Barta bounds for the even (0,3) level of charges 2 and 1 in a plane at R = 5

An electron in ℝ² has H = −½Δ − 2/r_A − 1/r_B in atomic units, with A and B fixed 5 apart. With ξ = (r_A+r_B)/5 and η = (r_B−r_A)/5, the even (0,3) state is f(ξ)g(η), where f has no node and g has 3 nodes. We enclose its energy E without any integral.

Bounds are rounded outwards (lower ones down, upper ones up). Gaps come from the printed bounds.

For E = −(2/25)p², 2r_Ar_B(H−E) acts on fg as the sum of
X = −(ξ²−1)∂² − ξ∂ + p²(ξ²−1) − 15ξ and Y = −(1−η²)∂² + η∂ + p²(1−η²) − 5η.
X's lowest eigenvalue α and Y's fourth β grow with p and cancel at this level, so α + β ≥ 0 at some p proves E ≥ −(2/25)p². Barta's inequality, applied between the nodes, keeps them within the ranges of Xf/f and Yg/g for trial functions with the right numbers of nodes. These ratios have poles unless Xf and Yg vanish at the nodes.

From below, take p = 3.5, t = (ξ−1)/(ξ+1) in [0,1), and f = (ξ+1)^(1.65) e^(−3.5ξ). Then Xf/f has the term (7×2.15 − 15)ξ ≥ 0.05, and the rest is −12.375 − 1.898t, which runs from −12.375 at t = 0 to −14.273 at 1. Adding the ξ term's 0.05, α ≥ −14.23.
Put g = (η+0.89)(η−0.39)(η−0.94)exp(∫v dη) with v = ℓ + (η+0.89)(η−0.39)(η−0.94)(−0.3), where ℓ ≈ 0.801 + 1.383η − 0.484η² has the least degree that makes Yg vanish at −0.89, 0.39 and 0.94. Then Yg/g = 12.25 − 5η − 12.25η² − (1−η²)(2.123 + 1.586η + 1.254η² − 1.569η³ − 0.853η⁴ + 0.211η⁵ + 0.09η⁶) + η(0.703 + 1.628η − 0.352η² − 0.3η³) − (−6.220 − 6.632η − 10.160η² + 2.377η³ + 1.8η⁴), the last bracket coming from differentiating the factor (η+0.89)(η−0.39)(η−0.94). That is
16.348 + 0.750η + 0.406η² + 0.425η³ + 0.007η⁴ − 1.780η⁵ − 0.943η⁶ + 0.211η⁷ + 0.09η⁸,
whose turning and end values are 16.302 at η = −1, 16.043 at −0.62, 16.864 at 0.62 and 15.514 at 1. So β ≥ 15.51, α + β ≥ 1.28, and E ≥ −(2/25)(3.5)² ≥ −0.980. Here and below, coefficients are shown rounded, but each step and value uses the exact ones.

From above, take p = 2.73, and f = (ξ+1)^(2.247) e^(−2.73ξ). Then Xf/f has the term (5.46×2.747 − 15)ξ ≤ −0.00138, and the rest is −13.392 − 3.926t, which runs from −13.392 at t = 0 to −17.318 at 1. Adding the ξ term's −0.00138, α ≤ −13.39.
Put g = (η+0.852)(η−0.323)(η−0.933)exp(∫v dη) with v = ℓ + (η+0.852)(η−0.323)(η−0.933)(−0.065), where ℓ ≈ 0.699 + 0.876η − 0.132η² has the least degree that makes Yg vanish at −0.852, 0.323 and 0.933. Then Yg/g = 7.453 − 5η − 7.453η² − (1−η²)(1.392 + 1.054η + 0.519η² − 0.284η³ − 0.109η⁴ + 0.014η⁵ + 0.004η⁶) + η(0.683 + 0.926η − 0.105η² − 0.065η³) − (−7.234 − 5.140η − 5.642η² + 0.684η³ + 0.39η⁴)
= 13.295 − 0.231η − 0.012η² + 0.549η³ + 0.174η⁴ − 0.297η⁵ − 0.114η⁶ + 0.014η⁷ + 0.004η⁸,
whose turning and end values are 13.314 at η = −1, 13.314 at −0.999, 13.358 at −0.45, 13.236 at 0.38 and 13.381 at 1. So β ≤ 13.39, α + β ≤ 0, and E ≤ −(2/25)(2.73)² ≤ −0.596.

At p = 3.5, β's floor 15.51 becomes 13.63 with the node −0.89 at −0.94, 12.60 with the node −0.89 at −0.84, 15.25 with the node 0.39 at 0.34, 15.04 with the node 0.39 at 0.44, 5.18 with the node 0.94 at 0.89, −60.43 with the node 0.94 at 0.99 and 15.44 without the coefficient −0.3. Without (ξ+1)^(1.65), Xf/f would fall like −11.5ξ and give no bound.

Tuning p, the nodes and the polynomials in the two exponents, of the listed degrees in t and η, gives these bounds on E. It starts from a fit to the finite-difference results below. The slack is how far the floors lie under α and β at the true p.
degrees | lower | upper | gap/(−E) | slack under α, β | time
0, 3 | −0.847 | −0.596 | 40% | 3, 0.1 | 0.1 s
0, 4 | −0.837 | −0.601 | 38% | 3, 0.03 | 0.1 s
1, 5 | −0.6227 | −0.6171 | 0.90% | 0.007, 0.002 | 0.1 s
1, 6 | −0.6226 | −0.6172 | 0.87% | 0.007, 0.001 | 0.1 s
2, 7 | −0.62198 | −0.62179 | 0.031% | 0.002, 5×10⁻⁵ | 0.2 s
3, 9 | −0.6218254 | −0.6218171 | 0.0013% | 2×10⁻⁵, 4×10⁻⁶ | 0.2 s
4, 11 | −0.62182356 | −0.62182317 | 6.3×10⁻⁵% | 3×10⁻⁶, <10⁻⁶ | 0.3 s

Finite differences, uncertified, give E ≈ −0.621823 and α = −β ≈ −13.52, with g vanishing at η ≈ −0.855, 0.327 and 0.933.